The order of the low levels of BeH₂⁴⁺ (triangle with sides R and 3R/2 at 120°, R = 1.25 bohr)

Two electrons move in the continuum around fixed nuclei: H(1) is a distance R from H(2) and Be is 3R/2 from it, at an angle of 120°, where R = 1.25. In atomic units Ĥ = h₁ + h₂ + 1/r₁₂, with h = −∇²/2 − 1/r_H(1) − 1/r_H(2) − 4/r_Be. Energies omit the nuclear repulsion, 1/1.25 + 4/1.875 + 4/2.724 ≈ 4.402. The point group is Cs, with H(1) at (1.99, 0, 0), H(2) at (0.94, −0.68, 0) and Be at (−0.73, 0.17, 0). Levels are numbered 1¹A′, 2¹A′, … in each sector. How much of their order can be proved?

Bounds are rounded outwards (lower ones down, upper ones up). Gaps come from the printed numbers.

The states of h below −1.16 are counted by the eigenvalues above 1 of its Birman–Schwinger kernel. Expanding that in 1518 Sturmians, with a bound on the rest, shows that eigenvalue number 19 is at most 0.974, so there are only 18: 13×a′ + 5×a″. Gaussian orbitals |i⟩ approximate those, and 11×a′ + 4×a″ more allow for correlation. Bounds on their residuals prove h ≥ Σ eᵢ|i⟩⟨i| − 1.16(1 − P), where P projects on all 33. These are the main ones used below, with their radius about the centre of charge, their mean inverse distance from each kind of centre (which shows where they sit) and their e:

orbital | √⟨r²⟩ | ⟨1/r_H(1)⟩ | ⟨1/r_H(2)⟩ | ⟨1/r_Be⟩ | e
1a′ | 0.861 | 0.37 | 0.54 | 4.00 | −8.909
2a′ | 1.28 | 0.70 | 1.16 | 0.80 | −3.478
3a′ | 1.45 | 0.40 | 0.53 | 1.00 | −2.872
1a″ | 1.45 | 0.37 | 0.52 | 1.01 | −2.859
4a′ | 1.9 | 0.30 | 0.39 | 1.04 | −2.669
5a′ | 1.8 | 1.00 | 0.84 | 0.72 | −2.497

Without repulsion a configuration has its bare energy, the sum of its e. A state with an electron outside P is only known to lie above −8.909 − 1.16 = −10.069, a ceiling on every bound from these orbitals. Bazley's projection restores part of the repulsion: by Cauchy–Schwarz, 1/r₁₂ is at least the operator that is (Q r₁₂ Q)⁻¹ on a set Q of configurations and 0 elsewhere, so that replacement lowers every level. Here Q holds all 1089 products, and the true Ĥ in the same space gives upper bounds (8.4 s). Each gap is relative to the level's distance below the one-electron ion at −8.902.

level | leading configuration (uncertified) | its bare energy | lower | upper | gap
1¹A′ | (1a′)² 98% | −8.909 − 8.909 = −17.818 | −15.629 | −15.452 | 2.7%
1³A′ | 1a′ 2a′ 95% | −8.909 − 3.478 = −12.387 | −11.742 | −11.729 | 0.46%
2¹A′ | 1a′ 2a′ 91% | −8.909 − 3.478 = −12.387 | −11.705 | −11.684 | 0.75%
2³A′ | 1a′ 3a′ 87% | −8.909 − 2.872 = −11.781 | −10.973 | −10.957 | 0.78%
1³A″ | 1a′ 1a″ 94% | −8.909 − 2.859 = −11.768 | −10.937 | −10.919 | 0.89%
3¹A′ | 1a′ 3a′ 81% | −8.909 − 2.872 = −11.781 | −10.922 | −10.898 | 1.2%
1¹A″ | 1a′ 1a″ 89% | −8.909 − 2.859 = −11.768 | −10.879 | −10.851 | 1.4%
3³A′ | 1a′ 4a′ 50% | −8.909 − 2.669 = −11.578 | −10.840 | −10.823 | 0.88%
4³A′ | 1a′ 4a′ 44% | −8.909 − 2.669 = −11.578 | −10.761 | −10.741 | 1.1%
4¹A′ | 1a′ 5a′ 56% | −8.909 − 2.497 = −11.406 | −10.752 | −10.712 | 2.2%
5¹A′ | 1a′ 4a′ 63% | −8.909 − 2.669 = −11.578 | −10.698 | −10.667 | 1.8%

The same calculation puts every other level at −10.384 or above, so exactly 6·1 + 5·3 = 21 states lie lower, counting each level's spin and spatial degeneracy. The proved order is 1¹A′ < 1³A′ < 2¹A′ < 2³A′ < {1³A″, 3¹A′} < 1¹A″ < 3³A′ < {4³A′, 4¹A′} < 5¹A′, with overlapping enclosures in braces. Repulsion puts 4¹A′ below 5¹A′, although 1a′ 5a′ starts 0.172 above 1a′ 4a′.

Separate Temple–Lehmann bounds with correlated Gaussians, listed only where they beat Bazley's and at least halve the gap, narrow 1¹A′ to [−15.4613651, −15.4613504], 1³A′ to [−11.730394, −11.730067] and 1³A″ to [−10.922149, −10.921475].

Where one configuration makes up at least half of both a triplet and a singlet of the same symmetry, the best of these enclosures test Hund's rule. The means are those of the pure configuration in each spin:

configuration | levels | ⟨r₁₂⟩ | ⟨1/r₁₂⟩ | singlet − triplet | lower level
1a′ 2a′ | 1³A′, 2¹A′ | 1.68, 1.65 | 0.710, 0.801 | [0.025067, 0.046394] | triplet
1a′ 3a′ | 2³A′, 3¹A′ | 1.35, 1.28 | 0.902, 1.04 | [0.035, 0.075] | triplet
1a′ 1a″ | 1³A″, 1¹A″ | 1.33, 1.26 | 0.913, 1.05 | [0.042475, 0.071149] | triplet
1a′ 4a′ | 3³A′, 5¹A′ | 1.43, 1.38 | 0.840, 1.01 | [0.125, 0.173] | triplet